A ladder of bounds on the lowest ¹A′, ³A′ and ³A″ levels of He₂H³⁺ (triangle with sides R and 3R/2 at 90°, R = 1.25 bohr)

Two electrons move in the continuum around fixed nuclei: He(1) is a distance R from H and He(2) is 3R/2 from it, at an angle of 90°, where R = 1.25. In atomic units Ĥ = h₁ + h₂ + 1/r₁₂, with h = −∇²/2 − 2/r_He(1) − 1/r_H − 2/r_He(2). Energies omit the nuclear repulsion, 2/1.25 + 2/1.875 + 4/2.253 ≈ 4.442. The point group is Cs, with He(1) at (1.06, 0, 0), H at (0.18, −0.88, 0) and He(2) at (−1.15, 0.44, 0). In each of the sectors ¹A′ (totally symmetric), ³A′ and ³A″ (transforming like z), the levels are E₀ ≤ E₁ ≤ …, with each multiplet counted once. Enclose E₀.

Bounds are rounded outwards (lower ones and ρ down, upper ones up). Percentage gaps come from the printed numbers.

The simplest bound unites the centres. With the hydrogen-like g_A = −∇²/2 − 5/r_A, h = (2/5)g_He(1) + (1/5)g_H + (2/5)g_He(2), so dropping the repulsion and filling each g's shells gives at least −25 for singlets (1s²) and −15.625 for triplets (1s 2s). The states of h below −0.97 are counted by the eigenvalues above 1 of its Birman–Schwinger kernel. Expanding that in 1518 Sturmians, with a bound on the rest, shows that eigenvalue number 14 is at most 0.979, so there are only 13: 9×a′ + 4×a″. Gaussian orbitals |i⟩ approximate those, and 9×a′ + 3×a″ more allow for correlation. Bounds on their residuals prove h ≥ Σ eᵢ|i⟩⟨i| − 0.97(1 − P), where P projects on all 25. These are the main ones used below, with their radius about the centre of charge, their mean inverse distance from each kind of centre (which shows where they sit) and their e:

orbital | √⟨r²⟩ | ⟨1/r_He(1)⟩ | ⟨1/r_H⟩ | ⟨1/r_He(2)⟩ | e
1a′ | 1.20 | 1.64 | 0.93 | 0.70 | −3.833
2a′ | 1.42 | 0.81 | 0.60 | 1.77 | −3.367
3a′ | 1.53 | 0.85 | 1.23 | 0.59 | −2.297
1a″ | 1.83 | 0.62 | 0.62 | 0.54 | −1.905
4a′ | 1.9 | 0.73 | 0.57 | 0.70 | −1.753
2a″ | 2.4 | 0.50 | 0.46 | 0.54 | −1.355
3a″ | 2.7 | 0.41 | 0.45 | 0.39 | −1.163

¹A′ has 18·19/2 (a′⊗a′) + 7·8/2 (a″⊗a″) = 199 configurations. ³A′ has 18·17/2 (a′⊗a′) + 7·6/2 (a″⊗a″) = 174 configurations. ³A″ has 18·7 (a′⊗a″) = 126 configurations. Without repulsion a configuration has its bare energy, the sum of its e. A state with an electron outside P is only known to lie above −3.833 − 0.97 = −4.803, a ceiling on every bound from these orbitals. Bazley's projection restores part of the repulsion: by Cauchy–Schwarz, 1/r₁₂ is at least the operator that is (Q r₁₂ Q)⁻¹ on a set Q of configurations and 0 elsewhere, so that replacement lowers every level.

Alone in Q, a configuration is lifted by 1/⟨r₁₂⟩, which is less than its true ⟨1/r₁₂⟩, while the others stay at their bare energies. The lowest few are:

sector | configuration | bare | ⟨r₁₂⟩ | bare + 1/⟨r₁₂⟩ | ⟨1/r₁₂⟩
¹A′ | (1a′)² | −3.833 − 3.833 = −7.666 | 1.360 | −6.93 | 1.03
¹A′ | 1a′ 2a′ | −3.833 − 3.367 = −7.200 | 1.543 | −6.55 | 0.949
¹A′ | (2a′)² | −3.367 − 3.367 = −6.734 | 1.478 | −6.06 | 1.05
¹A′ | 1a′ 3a′ | −3.833 − 2.297 = −6.130 | 1.586 | −5.50 | 0.869
³A′ | 1a′ 2a′ | −3.833 − 3.367 = −7.200 | 2.227 | −6.75 | 0.493
³A′ | 1a′ 3a′ | −3.833 − 2.297 = −6.130 | 1.887 | −5.60 | 0.614
³A′ | 2a′ 3a′ | −3.367 − 2.297 = −5.664 | 2.145 | −5.20 | 0.535
³A′ | 1a′ 4a′ | −3.833 − 1.753 = −5.586 | 2.040 | −5.10 | 0.583
³A″ | 1a′ 1a″ | −3.833 − 1.905 = −5.738 | 2.106 | −5.26 | 0.554
³A″ | 2a′ 1a″ | −3.367 − 1.905 = −5.272 | 2.217 | −4.82 | 0.524
³A″ | 1a′ 2a″ | −3.833 − 1.355 = −5.188 | 2.552 | −4.80 | 0.468
³A″ | 1a′ 3a″ | −3.833 − 1.163 = −4.996 | 2.809 | −4.64 | 0.412

With Q made of all configurations of the lowest orbitals (17 s in all), each sector's first two levels are bounded as follows:

orbitals | size of Q in ¹A′ | E₀ ≥ | E₁ ≥ | size of Q in ³A′ | E₀ ≥ | E₁ ≥ | size of Q in ³A″ | E₀ ≥ | E₁ ≥
1 | 1 | −7.200 | −6.931 | 0 | −7.200 | −6.130 | 0 | −5.738 | −5.272
2 | 3 | −6.946 | −6.441 | 1 | −6.751 | −6.130 | 0 | −5.738 | −5.272
3 | 6 | −6.941 | −6.430 | 3 | −6.749 | −5.600 | 0 | −5.738 | −5.272
4 | 7 | −6.939 | −6.430 | 3 | −6.749 | −5.600 | 3 | −5.264 | −5.188
6 | 16 | −6.925 | −6.412 | 10 | −6.737 | −5.593 | 5 | −5.258 | −5.188
9 | 31 | −6.924 | −6.396 | 22 | −6.733 | −5.587 | 14 | −5.253 | −4.996
13 | 55 | −6.922 | −6.395 | 42 | −6.733 | −5.580 | 36 | −5.243 | −4.836
19 | 120 | −6.907 | −6.367 | 101 | −6.725 | −5.569 | 70 | −5.237 | −4.830
25 | 199 | −6.898 | −6.332 | 174 | −6.721 | −5.555 | 126 | −5.226 | −4.825

For a normalized ψ of K symmetrized correlated Gaussians, λ = ⟨Ĥ⟩ is an upper bound and r = (Ĥ − λ)ψ is the residual. If λ < ρ ≤ E₁, then (Ĥ − E₀)(Ĥ − ρ) ≥ 0, which gives Temple's E₀ ≥ λ − ‖r‖²/(ρ − λ). Even with half its kinetic energy, h is certified to stay above −6.3. So with T the electrons' kinetic energy and any s > 0, Ĥ + c ≥ (T + s)/2 for c = 12.6 + s/2. Dividing the product by Ĥ + c discounts the residual's short wavelengths, and gives the weighted bound E₀ ≥ λ − μ(ρ + c)/(ρ − λ) for a certified μ ≥ 2⟨r|(T + s)⁻¹|r⟩. Both norms are rounded up far enough to cover the rounding of λ.

¹A′ has ρ = −6.332, s = 2 and c = 13.6:

K | λ | ‖r‖² | μ | Temple's bound | weighted bound | seconds
4 | −6.724 | 7.86 | 0.267 | −26.8 | −11.675 | 0.3
8 | −6.817 | 5.40 | 0.108 | −18.0 | −8.436 | 0.5
16 | −6.858 | 3.88 | 0.0348 | −14.24 | −7.339 | 1.0
32 | −6.871 | 2.06 | 0.00804 | −10.70 | −6.980 | 2.0
64 | −6.8740 | 1.00 | 0.00120 | −8.72 | −6.8901 | 5.5
128 | −6.87446 | 0.379 | 0.000136 | −7.574 | −6.87629 | 15
256 | −6.874514 | 0.140 | 1.46×10⁻⁵ | −7.133 | −6.874710 | 54

In the last row ρ − λ = 0.542514, so the weighted bound subtracts 1.46×10⁻⁵·7.268/0.542514 ≤ 0.000196.

³A′ has ρ = −5.555, s = 2 and c = 13.6:

K | λ | ‖r‖² | μ | Temple's bound | weighted bound | seconds
4 | −6.611 | 7.80 | 0.184 | −14.00 | −8.013 | 0.2
8 | −6.683 | 5.40 | 0.0541 | −11.48 | −7.069 | 0.4
16 | −6.7040 | 2.75 | 0.0133 | −9.10 | −6.7972 | 0.8
32 | −6.7091 | 1.72 | 0.00314 | −8.20 | −6.7310 | 2.2
64 | −6.71026 | 0.665 | 0.000463 | −7.286 | −6.71349 | 5.0
128 | −6.710420 | 0.358 | 5.48×10⁻⁵ | −7.021 | −6.710802 | 15
256 | −6.7104377 | 0.123 | 5.87×10⁻⁶ | −6.817 | −6.7104786 | 55

In the last row ρ − λ = 1.1554377, so the weighted bound subtracts 5.87×10⁻⁶·8.045/1.1554377 ≤ 0.0000409.

³A″ has ρ = −4.825, s = 2 and c = 13.6:

K | λ | ‖r‖² | μ | Temple's bound | weighted bound | seconds
4 | −5.131 | 3.07 | 0.121 | −15.2 | −8.601 | 0.3
8 | −5.184 | 2.28 | 0.0473 | −11.54 | −6.341 | 0.7
16 | −5.207 | 1.60 | 0.0157 | −9.40 | −5.568 | 1.5
32 | −5.2137 | 0.890 | 0.00389 | −7.51 | −5.3016 | 3.6
64 | −5.2151 | 0.422 | 0.000869 | −6.30 | −5.2347 | 9.0
128 | −5.21546 | 0.185 | 0.000207 | −5.690 | −5.22012 | 24
256 | −5.21552 | 0.0854 | 4.67×10⁻⁵ | −5.435 | −5.21657 | 80

In the last row ρ − λ = 0.39052, so the weighted bound subtracts 4.67×10⁻⁵·8.775/0.39052 ≤ 0.00105.

Here are the lower bounds together. In brackets is each one's gap to the best upper bound, relative to the ionization energy (the ion's ground energy, from a separate trial function, less this level's upper bound: −3.830 + 6.874 = 3.044 for ¹A′, −3.830 + 6.710 = 2.880 for ³A′, −3.830 + 5.215 = 1.385 for ³A″).

method | ¹A′ | ³A′ | ³A″
united centres | −25 (595%) | −15.625 (310%) | −15.625 (752%)
bare | −7.666 (26%) | −7.200 (17%) | −5.738 (38%)
Bazley, one configuration | −7.200 (11%) | −6.751 (1.4%) | −5.272 (4.1%)
Bazley, 25 orbitals | −6.898 (0.77%) | −6.721 (0.37%) | −5.226 (0.76%)
Temple | −7.133 (8.5%) | −6.817 (3.7%) | −5.435 (16%)
weighted | −6.874710 (0.0064%) | −6.7104786 (0.0014%) | −5.21657 (0.076%)
E₀ ∈ | [−6.874710, −6.874514] | [−6.7104786, −6.7104377] | [−5.21657, −5.21552]

³A′ − ¹A′ is in [0.1640354, 0.1642723], and the first row whose bound on ³A′ proves that order is "Bazley, one configuration". ³A″ − ¹A′ is in [1.657944, 1.659190], and the first row whose bound on ³A″ proves that order is "bare". Adding at least 4.441 for the centres puts ¹A′ above −2.434, at least 1.566 above separated ground-state He⁺ + He⁺ + H⁺ (−2 − 2 = −4). Adding at least 4.441 for the centres puts ³A′ above −2.270, at least 1.730 above separated ground-state He⁺ + He⁺ + H⁺. The lowest triplet is ³A′, as the same methods give ³A″ ≥ −5.21657. The last trial functions have these means, which are not bounds (Σ runs over the electrons, and equivalent centres are averaged):

state | kinetic energy | r₁₂ | 1/r₁₂ | Σ1/r_He(1) | Σ1/r_H | Σ1/r_He(2)
¹A′ | 3.423 | 1.99 | 0.614 | 2.501 | 1.643 | 2.133
³A′ | 4.141 | 2.31 | 0.472 | 2.445 | 1.489 | 2.472
³A″ | 2.565 | 2.38 | 0.485 | 2.128 | 1.471 | 1.269